Critical couplings of the finite-range well (1 − r)²/√r, from Birman–Schwinger traces

In the continuum in three dimensions, H = −∇² − g v(r) (ħ = 1, mass ½), with v(r) = (1 − r)²/√r for r < 1 and v = 0 beyond. Bound states with ℓ = 0 appear at couplings g₁ < g₂ < …. Bound the first two from the sums Tₙ = Σⱼ gⱼ⁻ⁿ, then repeat for ℓ = 1 and for ℓ = 2.

Bounds are rounded outwards (lower ones down, upper ones up). Percentages come from the printed numbers.

At zero energy the radial function is f, with f″ + 2f′/r = −g v f and f(0) = 1. It joins 1/r at r = 1 when the Jost function D(g) = f(1) + f′(1) vanishes. In f = Σ(−g)ⁿfₙ, with f₀ = 1, the step from v fₙ to fₙ₊₁ turns r^p into r^(p+2)/((p + 2)(p + 3)). With D = Σ(−g)ⁿdₙ, so that dₙ₊₁ = ∫₀¹ r v fₙ dr:

v f₀ = 1/√r − 2√r + r^(3/2)
f₁ = 4r^(3/2)/15 − 8r^(5/2)/35 + 4r^(7/2)/63
d₁ = 2/3 − 4/5 + 2/7 = 16/105 ≈ 0.1523810
v f₁ = 4r/15 − 16r²/21 + 248r³/315 − 16r⁴/45 + 4r⁵/63
f₂ = r³/45 − 4r⁴/105 + 124r⁵/4725 − 8r⁶/945 + r⁷/882
d₂ = 4/45 − 4/21 + 248/1575 − 8/135 + 4/441 = 188/33075 ≈ 0.005684051
v f₂ = r^(5/2)/45 − 26r^(7/2)/315 + 589r^(9/2)/4725 − 52r^(11/2)/525 + 977r^(13/2)/22050 − 71r^(15/2)/6615 + r^(17/2)/882
f₃ = 4r^(9/2)/4455 − 8r^(11/2)/3465 + 2356r^(13/2)/921375 − 208r^(15/2)/133875 + 1954r^(17/2)/3561075 − 284r^(19/2)/2639385 + 2r^(21/2)/213003
d₃ ≈ 0.00009348939
d₄ ≈ 8.612522×10⁻⁷, d₅ ≈ 5.064084×10⁻⁹

Decimals are shown rounded, and later steps use unrounded values. D is the determinant Π(1 − g/gⱼ) of a positive kernel, so T₁ = d₁, T₂ = d₁T₁ − 2d₂, and so on by Newton's identities:

T₂ = 256/11025 − 376/33075 = 8/675 ≈ 0.01185185
T₃ = 128/70875 − 3008/3472875 + 14996504/53469541125 ≈ 0.001220323
T₄ ≈ 0.00018595405 − 0.00006736654 + 0.00001424600 − 3.44501×10⁻⁶ ≈ 0.0001293885
T₅ ≈ 0.00001378207

Positivity means Tₙ^(−1/n) < g₁ < Tₙ₋₁/Tₙ. By Bonferroni's inequalities, the first zero of D cut off at order n is a lower bound for odd n and an upper one for even n. A validated node count gives 9.378988 < g₁ < 9.378989, and brackets give each printed bound's relative error, from the middle of that interval.

n | Tₙ^(−1/n) | Tₙ₋₁/Tₙ | zero at order n
1 | 6.56 (30%) | none | 6.56 (30%)
2 | 9.18 (2.1%) | 12.86 (37%) | 11.47 (22%)
3 | 9.357 (0.23%) | 9.72 (3.6%) | 9.289 (0.96%)
4 | 9.3761 (0.031%) | 9.432 (0.57%) | 9.3843 (0.057%)
5 | 9.37858 (0.0044%) | 9.3882 (0.098%) | 9.37878 (0.0022%)

Four traces also define a 2×2 Ritz problem, (T₁ − gT₂)(T₃ − gT₄) = (T₂ − gT₃)², or g² − 118.5726g + 1026.715 = 0. Its roots G₁ ≈ 9.40493 and G₂ ≈ 109.17 give g₁ ≤ 9.405, 2.0 times closer than T₃/T₄, and g₂ ≤ 109.2. Taking G₂⁻⁴ ≈ 7.04×10⁻⁹ out of T₄ raises that trace's bound from 9.37618 to g₁ ≥ 9.37631, which removes 4.6% of its error. Taking G₁⁻² ≈ 0.011305 out of T₂ gives g₂ ≥ 42.7, which is 16% below the node count's g₂ ≈ 50.780.

For ℓ = 1, the divisor is (p + 2)(p + 5) and D = f(1) + f′(1)/3:
v f₀ = 1/√r − 2√r + r^(3/2)
f₁ = 4r^(3/2)/27 − 8r^(5/2)/55 + 4r^(7/2)/91
d₁ = 2/9 − 4/15 + 2/21 = 16/315 ≈ 0.05079365
v f₁ = 4r/27 − 656r²/1485 + 65272r³/135135 − 1168r⁴/5005 + 4r⁵/91
f₂ = 2r³/243 − 164r⁴/10395 + 8159r⁵/675675 − 584r⁶/135135 + 2r⁷/3185
d₂ = 4/243 − 164/4455 + 65272/2027025 − 584/45045 + 4/1911 = 41612/42567525 ≈ 0.0009775527
d₃ ≈ 0.00001004345, d₄ ≈ 6.435785×10⁻⁸
T₂ = 256/99225 − 83224/42567525 = 152/243243 ≈ 0.0006248895
T₃ = 2432/76621545 − 665792/13408770375 + 1097698064/36431629108875 ≈ 0.00001221731
T₄ ≈ 6.205616×10⁻⁷ − 6.108624×10⁻⁷ + 5.101436×10⁻⁷ − 2.574314×10⁻⁷ ≈ 2.624114×10⁻⁷
Then g² − 386.9622g + 15634.78 = 0, so 44.18 ≤ g₁ ≤ 45.9 and, from T₂, 81 ≤ g₂ ≤ 342.

For ℓ = 2, the divisor is (p + 2)(p + 7) and D = f(1) + f′(1)/5:
v f₀ = 1/√r − 2√r + r^(3/2)
f₁ = 4r^(3/2)/39 − 8r^(5/2)/75 + 4r^(7/2)/119
d₁ = 2/15 − 4/25 + 2/35 = 16/525 ≈ 0.03047619
v f₁ = 4r/39 − 304r²/975 + 40552r³/116025 − 1552r⁴/8925 + 4r⁵/119
f₂ = r³/234 − 76r⁴/8775 + 20276r⁵/2900625 − 776r⁶/294525 + r⁷/2499
d₂ = 4/585 − 76/4875 + 40552/2900625 − 776/133875 + 4/4165 = 7964/20304375 ≈ 0.0003922307
d₃ ≈ 2.901177×10⁻⁶, d₄ ≈ 1.410804×10⁻⁸
T₂ = 256/275625 − 15928/20304375 = 1256/8701875 ≈ 0.0001443367
T₃ = 20096/4568484375 − 127424/10659796875 + 4285316968/492365357859375 ≈ 1.148665×10⁻⁶
T₄ ≈ 3.500693×10⁻⁸ − 5.661329×10⁻⁸ + 8.841682×10⁻⁸ − 5.643214×10⁻⁸ ≈ 1.037832×10⁻⁸
Then g² − 842.9283g + 79387.21 = 0, so 99.0 ≤ g₁ ≤ 108.1 and, from T₃, 141 ≤ g₂ ≤ 735.

In these two cases node counts give g₁ ≈ 44.481 and 101.15, and g₂ ≈ 111.90 and 194.16, so g₂/g₁ goes from 5.41 to 2.52 and 1.92. Bargmann's 1/T₁ now falls short of g₁ by 56% and 68%, and T₂^(−1/2) by 10% and 18%. These intervals don't order the second ℓ = 0 level and the first ℓ = 2 level, which the node count puts at g ≈ 50.780 and 101.15.